The ground-state spin of Fe₈ as a sulfide-bridged trigonal prism with both ends capped

Sites 1, 8 are Fe³⁺ (s = 5/2); sites 2…7 are Fe²⁺ (s = 2). H = Σ J Sᵢ·Sⱼ over 15 bonds (model values, cm⁻¹):
J = 200 on 1–2, 1–3, 1–4, 5–8, 6–8, 7–8
J = 150 on 2–5, 3–6, 4–7
J = 50 on 2–3, 2–4, 3–4, 5–6, 5–7, 6–7
Without diagonalizing, which total spin from 0 to 17 has the least energy E(S)? M is the total Sᶻ.

Bounds are rounded outwards (lower ones down, upper ones up). Differences and the percentage come from the printed bounds.

Lieb–Mattis fails on the loop 1–2–3–1, with its 3 antiferromagnetic bonds. A best collinear state turns 2, 3, 4, 8 down and frustrates 2–3, 2–4, 3–4, 5–6, 5–7, 6–7, for an energy −9000 + 2×1200 = −6600 and |M| = 0.

S(A) sums the spins on the sites A, and a ⊗ b → c gives the sizes of two spins and of their sum. In a coupled state Sᵢ acts as gᵢS(A) (projection theorem), with g = 1 at first. Joining A to B adds the energy K times the product S(A)·S(B), where K = Σ J gᵢgⱼ over the bonds between them:
  Align S(2,3,4) to 6: g = 1/3, inner bonds 3×50×4 = 600.
  Align S(5,6,7) to 6: g = 1/3, inner bonds 3×50×4 = 600.
  S(5,6,7) with S₈, 6 ⊗ 5/2 → 7/2: product (15.75 − 42 − 8.75)/2 = −17.5, K = 3×200×(1/3) = 200, energy −3500; g scales by (42 − 17.5)/15.75 = 14/9 and −5/9.
  S₁ with S(5,6,7,8), 5/2 ⊗ 7/2 → 6: product (42 − 8.75 − 15.75)/2 = 8.75, K = 0, energy 0; g scales by (8.75 + 8.75)/42 = 5/12 and 7/12.
  S(1,5,6,7,8) with S(2,3,4), 6 ⊗ 6 → 0: product (0 − 42 − 42)/2 = −42, K = 3×200×(1/3)×(5/12) + 3×150×(49/162)×(1/3) = 3475/27, energy −48650/9.
So min E ≤ 2×600 − 3500 − 48650/9 = −69350/9, with S = 0. A matrix-product state certifies E(0) ≤ −7928.3. Any sector with a lower bound above that is out.

Split H − 765M into solvable pieces, whose minima add up to a lower bound. M′ is a piece's own M:
  20 S₁·S₂ − 30M′ is least at 5/2 ⊗ 2 → 1/2: 20×(−7) − 30×(1/2) = −155; likewise S₁·S₃, S₁·S₄, S₅·S₈, S₆·S₈ and S₇·S₈
  150 S₂·S₅ − 285M′ is least at 2 ⊗ 2 → 1: 150×(−5) − 285×1 = −1035; likewise S₃·S₆ and S₄·S₇
  40 S₁·S(2,3) − 100M′ is least at 5/2 ⊗ 4 → 3/2: 40×(−12.5) − 100×(3/2) = −650; likewise S₁·S(2,4), S₁·S(3,4), S₈·S(5,6), S₈·S(5,7) and S₈·S(6,7)
  25 S(1,2,3)² − 125M′ is least at spin 3/2: 25×3.75 − 125×(3/2) = −93.75; likewise S(1,2,4)², S(1,3,4)², S(5,6,8)², S(5,7,8)² and S(6,7,8)²
Bonds in several pieces get their full J: 2×50 + 2×40 + 20 = 200 on 1–2 (and bonds equivalent by symmetry). The pieces' fields total 3×125 + 3×100 + 3×30 = 765 on 1, 8; 285 + 2×125 + 2×100 + 30 = 765 on 2…7. Subtract the squares' s(s+1) terms, 3112.5. The sum is −6×155 − 3×1035 − 6×650 − 6×93.75 − 3112.5 = −11610, so at M = S, E(S) ≥ −11610 + 765S. That reaches −7928.3 at S ≈ 4.81, and excludes S ≥ 5.

A moment bound minimizes ⟨H⟩ requiring only ⟨O†O⟩ ≥ 0 for spin polynomials O of a given degree (at degree 3, scalars and vectors on connected sites), and that S² acts as S(S+1) in the moments used. Optimality adds two facts about a sector's lowest state: ⟨[H, Sᵢ·Sⱼ×Sₖ]⟩ = 0, and ⟨[O, [H, O]]⟩ ≥ 0 for O = Σ c Sᵢ·Sⱼ. Certified bounds on E(S) (costs are for S = 0), with a dash where one wasn't run:
S | multiplets | degree 1 (6 moments, <0.1 s) ≥ | degree 2 (59, <0.1 s) ≥ | + optimality (59, 0.2 s) ≥ | + degree 3 (305, 1 s) ≥ | trial ≤
0 | 1325 | −9594.9 | −7956.0 | −7944.9 | −7929.0 | −7928.3
1 | 3785 | −9505.2 | −7865.5 | −7854.5 | −7832.6 | −7830.7
2 | 5720 | −9325.1 | −7680.2 | – | – | –
3 | 6910 | −9053.2 | −7397.0 | – | – | –
4 | 7285 | −8687.1 | −7014.5 | – | – | –
The spins not listed are already excluded.

Degree 1 removes none; degree 2 removes S = 1 to 4. E(0) is enclosed to 0.7 cm⁻¹ (0.0088% of 7928.3). So the ground state has S = 0, as the collinear state suggests. The lowest level of another spin lies between −7832.6 + 7928.3 = 95.7 and −7830.7 + 7929 = 98.3 cm⁻¹ higher.

Uncertified, symmetrized ⟨Sᵢ·Sⱼ⟩ at S = 0 in the last relaxation (trial state in brackets), for one bond of each symmetry class: −5.63 (−5.63) on 1–2, 3.55 (3.55) on 2–3, −4.99 (−4.98) on 2–5.